Linear HeHHe⁴⁺ along a magnetic field of 2.4e10 T

Nuclei of charges 2, 1 and 2 are fixed on the z axis at −0.03, 0 and 0.03, at distances r₁, r₂ and r₃ from the electron. In atomic units the nonrelativistic electron has H = ½(p + A)² − 50000 − 2/r₁ − 1/r₂ − 2/r₃, with A = 50000(−y, x, 0), so B = 100000, and the lowest Landau level is at 0. In the 3D continuum, enclose E, the lowest level with L_z = 0.

Bounds, including those on constants and percentages, are rounded outwards (lower ones down, upper ones up), as are the least and greatest depths. Gaps and percentages come from the printed numbers.

A share 0.022 of p²/2 holds the united charge's level n = 1 at −12.5/0.022, and lowers the Landau level by 50000(1 − √0.978) ≈ 553, so E ≥ −1122.

The Landau level n costs 100000n. Let Vₙ(z) be the attraction's element between levels 0 and n. A unit charge at the origin has V₀ = √50000·g, with ζ = √50000·|z| and g = √π exp(ζ²) erfc ζ. That peaks at √(50000π) ≤ 397, where (Vₙ/V₀)² = 1/4, 9/64 and 25/256 for n = 1, 2, 3, and falls as 1/|z| − 0.00001/|z|³. On n ≥ 1, a computed matrix norm gives 1/r ≤ 1.61n√B, so the attraction uses at most 5·1.61/√100000 ≤ 0.026 of those levels' cost. Completing the square on them puts E between the lowest levels of the 1D wells V₀ (of all the nuclei) and
  W = V₀ + Y/0.974,  Y = Σ Vₙχₙ over all n ≥ 1.
Freezing z gives χₙ = Vₙ/(100000n), and Schur's test allows the smoothed χₙ = (100000n + ½p_z²)⁻¹Vₙ. The table's Y is summed from unrounded Vₙ.
z | axial attraction | V₀ | V₁ | V₂ | frozen Y | smoothed Y
0 | ∞ | 528 | 200 | 150 | 0.70 | 0.35
0.015 | 244 | 236 | 7.30 | 0.70 | 5.4e-4 | 7.2e-4
0.03 | ∞ | 859 | 397 | 300 | 2.8 | 1.4
0.031 | 2070 | 691 | 245 | 160 | 0.81 | 0.63
0.032 | 1060 | 573 | 158 | 85 | 0.30 | 0.30
0.034 | 561 | 424 | 72.5 | 28 | 0.057 | 0.078
0.038 | 306 | 277 | 21.3 | 4.7 | 0.0047 | 0.0074
0.05 | 145 | 143 | 2.30 | 0.14 | 5.3e-5 | 6.3e-5
0.11 | 48.4 | 48.3 | 0.0534 | 2.1e-4 | 2.9e-8 | 2.9e-8

A well of given area binds most as a delta function. With V₀ ≤ min(397, 1/distance) per unit charge, V₀'s part above 220 has area at most 10 ln(1985/220), and the frozen term adds 0.032, making 22.03 at most. So E ≥ −220 − 22.03²/2 ≥ −463.

The nodes of u″ = −q²u, q² = 2(depth + ε), count the levels below ε. Take ε = −274 with the frozen W's greatest depth in each step, and ε = −153 with V₀'s least. Start from u′(0) = 0, by symmetry, and carry q and u′/u unrounded.
z | greatest | q | final u′/u | least | q | final u′/u
0 to 0.003 | 529 | 22.6 | −1.53 | 346 | 19.6 | −1.16
0.003 to 0.009 | 347 | 12.1 | −2.43 | 244 | 13.5 | −2.27
0.009 to 0.021 | 288 | 5.29 | −2.85 | 233 | 12.6 | −4.32
0.021 to 0.026 | 437 | 18.1 | −4.55 | 286 | 16.3 | −5.78
0.026 to 0.029 | 696 | 29.1 | −7.19 | 436 | 23.8 | −7.61
0.029 to 0.031 | 862 | 34.3 | −9.68 | 690 | 32.8 | −9.92
0.031 to 0.033 | 693 | 28.9 | −11.6 | 487 | 25.8 | −11.5
0.033 to 0.038 | 489 | 20.7 | −14.6 | 277 | 15.7 | −13.5
0.038 to 0.046 | 278 | 2.83 | −16.6 | 168 | 5.48 | −15.4
0.046 to 0.06 | 169 | 14.5i | −17.8 | 104 | 9.90i | −17.9
Beyond 0.06 the depths 106 and 0 add a node if u′/u < −18.3 and −17.5. With 0 and 1 nodes in z > 0, −274 ≤ E ≤ −153.

With fine steps, and χ₁ to χ_N smoothed and used in the trial f(z)(|0⟩ + Σχₙ|n⟩):
N | lower | upper | gap/binding | seconds
0 | −206.00 | −205.89 | 0.053% | 0.7
1 | −205.979 | −205.937 | 0.020% | 0.7
3 | −205.974 | −205.949 | 0.012% | 0.7
10 | −205.973 | −205.954 | 0.0092% | 0.7
40 | −205.973 | −205.955 | 0.0087% | 0.7
Relative gaps use the electron's binding energy at the best upper bound, 205.955, or about 5600 eV. The adiabatic approximation, which keeps V₀ alone, has its level between −205.906 and −205.891. So the fine steps account for a gap of at most 0.0073%, and that approximation misses between 0.023% and 0.040% of the binding. The binding energy is overstated 5.4 times by the shared kinetic energy and 2.2 times by the delta-well inequality.

The adiabatic state has ⟨V₀⟩ ≈ 267 and √⟨z²⟩ ≈ 0.0476 (uncertified), and rms distance from the axis √(2/100000) ≈ 0.00447.

At spacing R the nuclei repel with 6/R:
R | E from | to | total from | to
0.0075 | −267.37 | −267.34 | 532.63 | 532.66
0.015 | −245.55 | −245.52 | 154.45 | 154.48
0.0225 | −224.43 | −224.40 | 42.23 | 42.27
0.03 | −205.98 | −205.95 | −5.98 | −5.95
0.045 | −176.83 | −176.81 | −43.50 | −43.47
0.06 | −155.51 | −155.49 | −55.51 | −55.49
0.12 | −109.65 | −109.63 | −59.65 | −59.63
These points don't bracket a minimum. A lone He⁺ with L_z = 0 has its lowest level between −70.40 and −70.38, below every total here.